A donor in an oblate valley and a parabolic well

The masses along x, y and z are 1, 1 and 0.5. In effective atomic units H = ½p_x² + ½p_y² + p_z² + 0.25z² − 1/r. Enclose E, the lowest level with L_z = m = 0 and even parity under z → −z, in the 3D continuum.

Bounds are rounded outwards (lower ones down, upper ones up). Gaps and percentages come from the printed numbers.

Without the attraction the spectrum starts at E₀ = 0.5, the zero-point energy of the well.

Lowering every inverse mass to 1 and dropping the harmonic term leaves a Coulomb level with n = 1, so E ≥ −1/(2·1·1²) ≥ −0.5000. From above, the trial function e^(−λr) with nℓ = 1s has ⟨H⟩ = (2/3)λ² − λ + 0.25/λ², and λ = 1.1 gives E ≤ −0.0867.

To prove E ≥ ε, show that H − ε has no negative eigenvalue. For a share t of the kinetic energy, write H − ε = [t(p² + λ²)/2 − 1/r] + W. The bracket is diagonal in the Sturmians, which are Coulomb functions with the common exponent λ and ⟨1/r⟩ = 1. Its entries are tλn − 1, with n = radial nodes + ℓ + 1, so only the first few are negative. W is a sum of squares ‖Xψ‖². Projecting each Xψ on a few Sturmians can only lower it, and leaves a finite matrix (Bazley–Fox).

Take t = 1, λ = 0.89 and ε = −0.1461, so that W = 0.5|p_z − ½iz|² + 0.125z² + 0.00005 in this sector, where |X|² means X†X. Drop the last term, which is positive. Let c₁ to c₈ be ψ's coefficients on (nℓ) = 1s, 2s, 3s, 3d, 4s, 4d, 5s, 5d. The bracket is nonnegative on all others, and on these it gives
  −0.11c₁² + 0.78c₂² + 1.67c₃² + 1.67c₄² + 2.56c₅² + 2.56c₆² + 3.45c₇² + 3.45c₈².
Projected on n ≤ 3, the term in |p_z − ½iz|² adds
  0.02991(c₁ − 3.830c₂ + 10.40c₃ + 7.998c₄ − 9.146c₅ − 12.66c₆ + 2.100c₇ + 3.514c₈)²
  + 0.4185(c₂ − 0.02042c₃ − 1.570c₄ − 1.058c₅ − 1.232c₆ + 0.3295c₇ + 0.5513c₈)².
The term in z² adds
  0.1773(c₁ − (3√2/2)c₂ + √3 c₃ + √6 c₄ − (1/2)c₅ − c₆)²
  + 0.4433(c₂ − √6 c₃ − (4√3/5)c₄ + (3√2/2)c₅ + (9√2/5)c₆ − (√10/5)c₇ − (2√7/5)c₈)².
The sum has the diagonal 0.0972, 2.88, 8.10, 6.53, 7.57, 11.0, 3.80, 4.44. Eliminating c₈ down to c₁ gives the pivots 4.44, 3.73, 8.81, 3.65, 4.84, 2.50, 1.29, 0.0056. With no negative pivots, E ≥ −0.1461.

Now every square is projected on n ≤ N + 1 and ℓ ≤ max ℓ + 1. The upper bound is Rayleigh–Ritz's on n ≤ N, with its own λ, and both are checked in interval arithmetic.
N | max ℓ | functions | λ | t | lower | upper | gap/binding | seconds, given λ
1 | 0 | 1 | 0.9 | 0.99997 | −0.167 | −0.086 | 0.13 | 0.09
2 | 1 | 2 | 0.9 | 0.97 | −0.143 | −0.111 | 0.051 | 0.09
3 | 2 | 4 | 2.3 | 0.21 | −0.138 | −0.1169 | 0.034 | 0.09
5 | 4 | 9 | 2.3 | 0.21 | −0.1283 | −0.12437 | 0.0063 | 0.1
7 | 6 | 16 | 3 | 0.13 | −0.1260 | −0.12455 | 0.0023 | 0.1
10 | 9 | 30 | 3 | 0.13 | −0.12512 | −0.124606 | 8.2e-4 | 0.1
14 | 13 | 56 | 4 | 0.075 | −0.12478 | −0.124612 | 2.7e-4 | 0.1
20 | 17 | 108 | 5 | 0.048 | −0.124664 | −0.1246137 | 8.1e-5 | 0.2
28 | 21 | 198 | 6 | 0.034 | −0.124630 | −0.1246139 | 2.6e-5 | 0.2
40 | 27 | 378 | 8 | 0.019 | −0.1246182 | −0.1246139 | 6.9e-6 | 0.5
55 | 35 | 684 | 12 | 0.0086 | −0.1246153 | −0.1246139 | 2.2e-6 | 2
The binding energy obeys 0.6246139 ≤ E₀ − E ≤ 0.6246153, and relative gaps use its lower end. The earlier lower bounds fall short of the best upper one by 60% (heaviest mass) and 3.4% (the worked projection).

At N = 28 and ε = −0.124630, W = 0.483(p_x² + p_y²) + 0.983|p_z − ½iz|² + 0.00425z² + 0.00413. Without the term in p_x² + p_y², the bound is −2.3; without |p_z − ½iz|², the bound is −0.64; without z², the bound is −0.1279.

Keeping only the lowest angular momenta, at N = 28 and the same λ, with t searched afresh:
max ℓ | its weight in ψ at N = 55 (uncertified) | lower | upper
0 | 0.9945 | −0.1287 | −0.1157
2 | 0.0051 | −0.12476 | −0.12378
4 | 3.3e-4 | −0.124634 | −0.124558
6 | 1.6e-5 | −0.124630 | −0.1246082
8 | 1.2e-6 | −0.124630 | −0.1246133

The best Ritz function's moments (uncertified), with the first trial's in brackets, are ⟨1/r⟩ ≈ 0.995 (1.10), ⟨x² + y²⟩ ≈ 1.88 (1.65), ⟨z²⟩ ≈ 0.746 (0.826), ⟨p_x² + p_y²⟩ ≈ 0.660 (0.807) and ⟨p_z²⟩ ≈ 0.354 (0.403).

Other levels, bounded the same way:
sector | level | lower | upper | level − E ≥ | ≤
m = 1, even in z | 1 | 0.31711 | 0.31712 | 0.44172 | 0.44174
m = 2, even in z | 1 | 0.42308 | 0.42322 | 0.54769 | 0.54784

Varying the coefficient of z²:
coefficient of z² | E₀ | binding at least | at most
0.04 | 0.2 | 0.52424 | 0.52430
0.16 | 0.4 | 0.59718 | 0.59724
0.25 | 0.5 | 0.62461 | 0.62462
0.64 | 0.8 | 0.68813 | 0.68820